Stretching zero-point energy of 3-methyl-1,2,5-oxadiazole

Consider the 4 bonds to hydrogen of 3-methyl-1,2,5-oxadiazole (SMILES Cc1cnon1), leaving out all other motion: 1 and 2 are C–H (1.102 Å, a = 1.94 Å⁻¹); 3 is C–H (1.098 Å, a = 1.91 Å⁻¹); 4 is C–H (1.089 Å, a = 1.89 Å⁻¹). With Δrᵢ a bond's extension and aᵢ its Morse parameter, let xᵢ = aᵢΔrᵢ ∈ ℝ, pᵢ = −i∂/∂xᵢ and yᵢ = 1 − exp(−xᵢ). Wilson's kinetic matrix and B3LYP/def2-SVP force constants, rounded and without couplings under 0.4%, give symmetric matrices g and f. In cm⁻¹, H = p·gp + y·fy, with

p·gp = 68.2(p₁² + p₂²) + 66.1p₃² + 64.8p₄² − 3.2p₁p₂ − 3.3(p₁p₃ + p₂p₃),
y·fy = 35300(y₁² + y₂²) + 37500y₃² + 41000y₄² + 430y₁y₂.

Bound its lowest eigenvalue E. All claims are about this model, not about experiment.

Bounds, including any figure marked "at least", are rounded outwards (lower ones down, upper ones up); within lower bounds, ε and d·η/2 are rounded up, and the bonds' energies down, while the full N is shrunk slightly. The percentages below come from the printed numbers.

Uncoupled, each bond would be a Morse oscillator with energy √(gᵢᵢfᵢᵢ) − gᵢᵢ/4, in all 2·1534.5492 + 1557.8796 + 1613.7693 = 6240.7473. Since |2gᵢⱼpᵢpⱼ| ≤ ε(gᵢᵢpᵢ² + gⱼⱼpⱼ²) for ε = |gᵢⱼ|/√(gᵢᵢgⱼⱼ), and likewise for f, paying for the cross terms leaves the shares (0.951, 0.951, 0.95, 1) of the gᵢᵢ and (0.993, 0.993, 1, 1) of the fᵢᵢ. So E ≥ 2·1491.58 + 1518.84 + 1613.76 = 6115.76, and with one quantum in bond 1 the next level is at least 9001.65.

Completing a square with any vector field F(x) gives p·gp ≥ div F − F·g⁻¹F. Take F = N(y − η) for a matrix N with diagonal d, so that div F = Σdᵢ(1 − yᵢ), and put η = f⁻¹d/2. What remains is a quadratic form, and

E ≥ tr N − d·η/2 whenever f − Nᵀg⁻¹N ⪰ 0.

For N = diag(1518.3, 1518.3, 1535.4, 1629.9) that matrix has the pivots 1460, 1210, 8.97, 3.49, and E ≥ 6201.9 − 64.37. The choice N = √(gf) makes the matrix vanish. Its trace is half the sum of the harmonic frequencies 3046.1, 3129.8, 3177.6, 3259.9, which before their rounding is at least 6306.7522. It has d = (1551.31, 1551.31, 1574.17, 1629.97) and η = (0.0218, 0.0218, 0.0210, 0.0199), whose unrounded values give d·η/2 ≤ 66.6009. A rounded version that passes the test exactly is N = [1551.3, −13.6, −19.88, 0; −13.6, 1551.3, −19.88, 0; −18.83, −18.83, 1574.16, 0; 0, 0, 0, 1629.96], which gives 6240.119.

From above, take the product of exp(−bᵢ(1 − mᵢ)xᵢ + bᵢyᵢ), with b = (22.75, 22.75, 23.82, 25.15) and means ⟨y⟩ = m = (0.0218, 0.0218, 0.021, 0.0199). Its energy is 3087.089 (kinetic) + 3087.335 (variances) + 66.530 (m·fm). Ritz's method multiplies it by polynomials in y. Each distance below is to the best opposite bound, 6240.157333 or 6240.157335, relative to the anharmonic correction 66.6009.

method | bound | distance | time
N diagonal | ≥ 6137.53 | 154% | 20 ms
N on bonds that meet (10 entries) | ≥ 6240.1513 | 0.0091% | 20 ms
N full (16 entries) | ≥ 6240.1513 | 0.0091% | 2 ms
degree 0 (1 function) | ≤ 6240.96 | 1.2% | 20 ms
degree 2 (15 functions) | ≤ 6240.170 | 0.019% | 30 ms
degree 4 (70 functions) | ≤ 6240.157352 | 2.9×10⁻⁵% | 30 ms
degree 6 (210 functions) | ≤ 6240.157335 | 3.0×10⁻⁶% | 40 ms

Temple's inequality, with the variance 0.001141 at degree 6 and the next level's bound 9001.65, gives E ≥ 6240.157333. That beats the full N. So 6240.157333 ≤ E ≤ 6240.157335 for 3-methyl-1,2,5-oxadiazole, and the uncoupled value is too high by at least 0.58.

Forcing some entries of N to zero, and maximizing its trace again, shows what the 4 kinds of pair with the largest |NᵢⱼNⱼᵢ| are worth; the loss is the fall in the lower bound. Couplings are relative to the geometric mean of the diagonal, and the correlation of the y's is the Ritz state's.

pairs | bonds | in g | in f | correlation | loss
(1,3) (2,3) | C–H, C–H | −0.025 | 0 | −0.012 | 54
(1,2) | C–H, C–H | −0.023 | 0.006 | −0.015 | 27
(1,4) (2,4) | C–H, C–H | 0 | 0 | 0.000 | <0.3
(3,4) | C–H, C–H | 0 | 0 | 0.000 | <0.3

For other masses, recalculate the full N, and the Ritz value at degree 6 with b and m adapted to the new g. A deuteron on bond 1 makes g₁₁ = 36.75 and 5835.0654 ≤ E ≤ 5835.0726. A deuteron on bond 3 makes g₃₃ = 35.61 and 5828.6802 ≤ E ≤ 5828.6875. A deuteron on bond 4 makes g₄₄ = 34.95 and 5814.7034 ≤ E ≤ 5814.7095. In this model deuterium therefore prefers bond 4 (C–H), by at least 13 cm⁻¹.

Gaps and ratios use the printed bounds unless stated. Intermediate decimals and uncertified values are each rounded from full precision. The final lower bound is from Temple's inequality. The rounded N that is printed proves less.